Temple–Kato bounds from the top down for a hindered plane rotor

(a) A plane rotor has H = −d²/dθ² + V with V = (1/2) cos θ − cos 2θ − (1/2) cos 3θ, on 2π-periodic functions and in units of its rotational constant. E₀ < E₁ < … are its levels among states odd in θ. Starting from a crude lower bound on E₂, enclose E₁ and then E₀.
(b) As in (a), with V = 2 cos θ − cos 2θ − (1/2) cos 3θ.

Bounds are rounded outwards (lower ones down, upper ones up), and energy variances are rounded up. Gaps and percentages come from the rounded numbers as printed.

(a) Writing ψ = f(θ) sin θ turns H into −∇² + V on f, where ∇²f = f″ + 2f′ cot θ, with weight sin²θ, and V gains the constant 1. With c = cos θ ∈ [−1, 1] and the constant 1 included, V = −2c³ − 2c² + 2c + 2.

Without V, level n is n(n + 2). Since
  V = −2c³ − 2c² + 2c + 2 = 2(c + 1)²(1 − c) ≥ 0
min–max gives E₂ ≥ 8.

Write η for a state's mean energy and σ² for its variance. For χ = c, (H − 4)χ = −2c⁴ − 2c³ + 2c² + c. Averaging over the normalized measure, ⟨cⁿ⁺²⟩/⟨cⁿ⟩ = (n + 1)/(n + 4) and odd moments vanish, so ⟨c²⟩ = 1/4, ⟨c⁴⟩ = 1/8, ⟨c⁶⟩ = 5/64 and ⟨c⁸⟩ = 7/128. Then
  ‖χ‖² = ⟨c²⟩ = 1/4
  (χ, (H − 4)χ) = ⟨−2c⁵ − 2c⁴ + 2c³ + c²⟩ = −1/4 + 1/4 = 0
  ‖(H − 4)χ‖² = ⟨4c⁸ + 8c⁷ − 4c⁶ − 12c⁵ + 4c³ + c²⟩ = 7/32 − 5/16 + 1/4 = 5/32
so η₁ = 4 and σ₁² = (5/32)/(1/4) = 5/8. As (H − E₁)(H − 8) ≥ 0, E₁ ≥ 4 − (5/8)/(8 − 4) = 123/32 > 3.8437.

Now E₁ ≥ 15/4 serves in Temple's inequality for the lowest level. For f = 1 − c/2 + c²/3, (H − 1)f = −2c⁵/3 + c⁴/3 − c³/3 + 1/3. With ⟨c¹⁰⟩ = 21/512 as well,
  ‖f‖² = ⟨c⁴/9 − c³/3 + 11c²/12 − c + 1⟩ = 1/72 + 11/48 + 1 = 179/144
  (f, (H − 1)f) = ⟨−2c⁷/9 + 4c⁶/9 − 17c⁵/18 + c⁴/2 − c³/3 + c²/9 − c/6 + 1/3⟩ = 5/144 + 1/16 + 1/36 + 1/3 = 11/24
  ‖(H − 1)f‖² = ⟨4c¹⁰/9 − 4c⁹/9 + 5c⁸/9 − 2c⁷/9 + c⁶/9 − 4c⁵/9 + 2c⁴/9 − 2c³/9 + 1/9⟩ = 7/384 + 35/1152 + 5/576 + 1/36 + 1/9 = 113/576
so η = 1 + (11/24)/(179/144) = 245/179 and σ² = (113/576)/(179/144) − (66/179)² < 0.0219. Thus E₀ ≥ 245/179 − 0.0219/(15/4 − 245/179) > 1.3595.

Since E₀ ≤ 245/179, also (H − 245/179)(H − E₁) ≥ 0, and χ gives Kato's E₁ ≤ 4 + (5/8)/(4 − 245/179) = 15967/3768 < 4.2376.

So 1.3595 ≤ E₀ ≤ 1.3688, a gap of 0.39% of the height above the bottom of the well (2.36). Numerically (uncertified) E₀ ≈ 1.36451. On the same scale the lower bound misses it by 0.21%, and the upper by 0.18%. The interval 3.8437 ≤ E₁ ≤ 4.2376, around the numerical 4.06444, is 15% of the numerical spacing. Note that η₁ ≈ 4.00000 lies below E₁, so it is no upper bound.

(b) With c = cos θ ∈ [−1, 1] and the constant 1 included, V = −2c³ − 2c² + 7c/2 + 2.

Without V, level n is n(n + 2). Since
  V + 3/2 = −2c³ − 2c² + 7c/2 + 7/2 = (c + 1)[2(c + 1)(1 − c) + 3/2] ≥ 0
min–max gives E₂ ≥ 8 − 3/2 = 13/2.

For χ = 1/3 + c − c²/3, (H − 4)χ = 2c⁵/3 − 4c⁴/3 − 23c³/6 + 5c²/6 + 13c/6. Averaging over the normalized measure, ⟨cⁿ⁺²⟩/⟨cⁿ⟩ = (n + 1)/(n + 4) and odd moments vanish, so ⟨c²⟩ = 1/4, ⟨c⁴⟩ = 1/8, ⟨c⁶⟩ = 5/64, ⟨c⁸⟩ = 7/128 and ⟨c¹⁰⟩ = 21/512. Then
  ‖χ‖² = ⟨c⁴/9 − 2c³/3 + 7c²/9 + 2c/3 + 1/9⟩ = 1/72 + 7/36 + 1/9 = 23/72
  (χ, (H − 4)χ) = ⟨−2c⁷/9 + 10c⁶/9 + c⁵/6 − 41c⁴/9 − 7c³/6 + 22c²/9 + 13c/18⟩ = 25/288 − 41/72 + 11/18 = 37/288
  ‖(H − 4)χ‖² = ⟨4c¹⁰/9 − 16c⁹/9 − 10c⁸/3 + 34c⁷/3 + 553c⁶/36 − 73c⁵/6 − 191c⁴/12 + 65c³/18 + 169c²/36⟩ = 7/384 − 35/192 + 2765/2304 − 191/96 + 169/144 = 169/768
so η₁ = 4 + (37/288)/(23/72) = 405/92 and σ₁² = (169/768)/(23/72) − (37/92)² < 0.528. As (H − E₁)(H − 13/2) ≥ 0, E₁ ≥ 405/92 − 0.528/(13/2 − 405/92) > 4.1504.

Now E₁ ≥ 33/8 serves in Temple's inequality for the lowest level. For f = 1 − c + c²/2, (H − 1)f = −c⁵ + c⁴ + 7c³/4 − c² − c/2. With the same moments,
  ‖f‖² = ⟨c⁴/4 − c³ + 2c² − 2c + 1⟩ = 1/32 + 1/2 + 1 = 49/32
  (f, (H − 1)f) = ⟨−c⁷/2 + 3c⁶/2 − 9c⁵/8 − 5c⁴/4 + 5c³/2 − c²/2 − c/2⟩ = 15/128 − 5/32 − 1/8 = −21/128
  ‖(H − 1)f‖² = ⟨c¹⁰ − 2c⁹ − 5c⁸/2 + 11c⁷/2 + 33c⁶/16 − 9c⁵/2 − 3c⁴/4 + c³ + c²/4⟩ = 21/512 − 35/256 + 165/1024 − 3/32 + 1/16 = 35/1024
so η = 1 + (−21/128)/(49/32) = 25/28 and σ² = (35/1024)/(49/32) − (3/28)² = 17/1568. Thus E₀ ≥ 25/28 − (17/1568)/(33/8 − 25/28) = 161/181 > 0.8895.

Since E₀ ≤ 25/28, also (H − 25/28)(H − E₁) ≥ 0, and χ gives Kato's E₁ ≤ 405/92 + 0.528/(405/92 − 25/28) < 4.5527.

So 0.8895 ≤ E₀ ≤ 0.8929, a gap of 0.10% of the height above the bottom of the well (3.39). Numerically (uncertified) E₀ ≈ 0.89210. On the same scale the lower bound misses it by 0.077%, and the upper by 0.024%. The interval 4.1504 ≤ E₁ ≤ 4.5527, around the numerical 4.36260, is 12% of the numerical spacing.